A one-dimensional cluster A₃B₂ with contact forces

The real line holds three bosons A of mass 2 and two bosons B of mass 1. H = Σpᵢ²/2mᵢ + Σgᵢⱼδ(xᵢ − xⱼ) over ten pairs (ħ = 1), where g(AA) = −1, g(AB) = −1 and g(BB) = −1. Is A₃B₂ stable, and where is the bottom E of its spectrum?

Decimal bounds, including those on the margin of stability, are rounded outwards (lower ones down, upper ones up). Percentages come from the printed bounds.

A pair of reduced mass μ has the cusp exp(−κ|x|), with κ = −μg: κ(AA) = 1 × 1 = 1, κ(AB) = 1 × 2/3 = 2/3 and κ(BB) = 1 × 1/2 = 1/2. So A₂ is bound at −½ × 1 × 1 = −1/2, AB is bound at −½ × 2/3 × 1 = −1/3 and B₂ is bound at −½ × 1/2 × 1 = −1/4.

Hall–Post: the internal kinetic energy is the sum of the pairs' relative ones with weights (mᵢ + mⱼ)/8, and each weight divides that pair's energy. That gives E ≥ −3 × (1/2)/(1/2) − 6 × (1/3)/(3/8) − (1/4)/(1/4) = −28/3 ≥ −9.3334.

Barta: E is at least the least Hψ/ψ of any positive ψ. The product ψ of the ten cusps cancels every δ, and decays in each gap at the rate a = Σκ of the pairs spanning it. With vᵢ = −∂ᵢ ln ψ/mᵢ, the six orderings up to reflection have
ordering | a | v | Hψ/ψ = −Σ½mv² | probability, rounded to sum to 1
AAABB | 10/3, 14/3, 4, 5/2 | −5/3, −2/3, 1/3, 3/2, 5/2 | −25/9 − 4/9 − 1/9 − 9/8 − 25/8 = −91/12 | 0.2254
AABAB | 10/3, 14/3, 9/2, 5/2 | −5/3, −2/3, 1/6, 1, 5/2 | −25/9 − 4/9 − 1/72 − 1 − 25/8 = −265/36 | 0.2003
AABBA | 10/3, 14/3, 9/2, 10/3 | −5/3, −2/3, 1/6, 7/6, 5/3 | −25/9 − 4/9 − 1/72 − 49/72 − 25/9 = −241/36 | 0.1502
ABAAB | 10/3, 9/2, 9/2, 5/2 | −5/3, −7/6, 0, 1, 5/2 | −25/9 − 49/72 − 1 − 25/8 = −91/12 | 0.2077
ABABA | 10/3, 9/2, 9/2, 10/3 | −5/3, −7/6, 0, 7/6, 5/3 | −25/9 − 49/72 − 49/72 − 25/9 = −83/12 | 0.0779
BAAAB | 5/2, 9/2, 9/2, 5/2 | −5/2, −1, 0, 1, 5/2 | −25/8 − 1 − 1 − 25/8 = −33/4 | 0.1385
The least value, in BAAAB, proves E ≥ −33/4 = −8.2500. The probabilities go as 1/Πa, halved for ABABA and BAAAB with no separate mirror image, and averaging with their unrounded values gives E ≤ −96347/12940 ≤ −7.4456.

The v need not be a gradient. Squaring ∂ᵢ + mᵢvᵢ proves E ≥ −max Σ½mv² whenever the separation speeds of two neighbours, before and after their exchange, add up to at least −2g: 2 for AA, 2 for AB and 2 for BB. The optimum rounds to this, with v reversed and negated in mirror images.
ordering | v | Σ½mv²
AAABB | −1.66, −0.66, 0.34, 1.48, 2.48 | 7.4772
AABAB | −1.69, −0.69, 0.21, 1.07, 2.42 | 7.42735
AABBA | −1.73, −0.73, 0.16, 1.16, 1.81 | 7.4875
ABAAB | −1.73, −1.07, 0.03, 1.03, 2.38 | 7.45935
ABABA | −1.76, −1.11, 0, 1.11, 1.76 | 7.4273
BAAAB | −2.34, −1, 0, 1, 2.34 | 7.4756
In AAABB, for instance, AA has 2 × 1 = 2, AB has 1.14 + 0.86 = 2 with AABAB and BB has 2 × 1 = 2. Hence E ≥ −7.4875.

For an upper bound, let the rate in a gap depend freely on the two groups that it separates: a = 3.4 for A–A₂B₂, 2.4 for B–A₃B, 4.7 for A₂–AB₂, 4.5 for AB–A₂B and 3.9 for B₂–A₃.
ordering | probability | v | Σ½mv² | contacts Σga
AAABB | 0.2302 | −1.7, −0.65, 0.4, 1.5, 2.4 | 7.478 | −3.4 − 4.7 − 3.9 − 2.4 = −14.4
AABAB | 0.1995 | −1.7, −0.65, 0.2, 1.05, 2.4 | 7.315 | −3.4 − 4.7 − 4.5 − 2.4 = −15
AABBA | 0.1408 | −1.7, −0.65, 0.2, 1.1, 1.7 | 6.828 | −3.4 − 4.7 − 4.5 − 3.4 = −16
ABAAB | 0.2084 | −1.7, −1.1, 0, 1.05, 2.4 | 7.478 | −3.4 − 4.5 − 4.5 − 2.4 = −14.8
ABABA | 0.0735 | −1.7, −1.1, 0, 1.1, 1.7 | 6.990 | −3.4 − 4.5 − 4.5 − 3.4 = −15.8
BAAAB | 0.1476 | −2.4, −1.05, 0, 1.05, 2.4 | 7.965 | −2.4 − 4.5 − 4.5 − 2.4 = −13.8
The unrounded entries give E ≤ −7.4531, and sums of 3, 8 and 24 such functions, with identical particles told apart and then symmetrized, give −7.4544, −7.4557 and −7.4561 (2.3 s).

Against E ≤ −7.4561, relative gaps are 25% for Hall–Post, 11% for Barta and 0.067% for the unrounded v, whose bound is −7.4611 (20 ms). Uncertified, the optimum's multipliers (and the trial state) give probability 0.230 (0.229) to AAABB, 0.210 (0.210) to ABAAB and 0.199 (0.199) to AABAB, the trial state's three likeliest orderings, while ⟨δ⟩ is 1.75 (1.76) for AA, 1.41 (1.41) for AB and 1.21 (1.20) for BB.

The same bound on the fragments gives thresholds of at least −4.1478 for B + A₃B, at least −3.4596 for A + A₂B₂, −9/4 for B₂ + A₃, at least −1.8830 for AB + A₂B and at least −1.7223 for A₂ + AB₂. So A₃B₂ is stable, by at least 3.3083, or about 44% of |E|.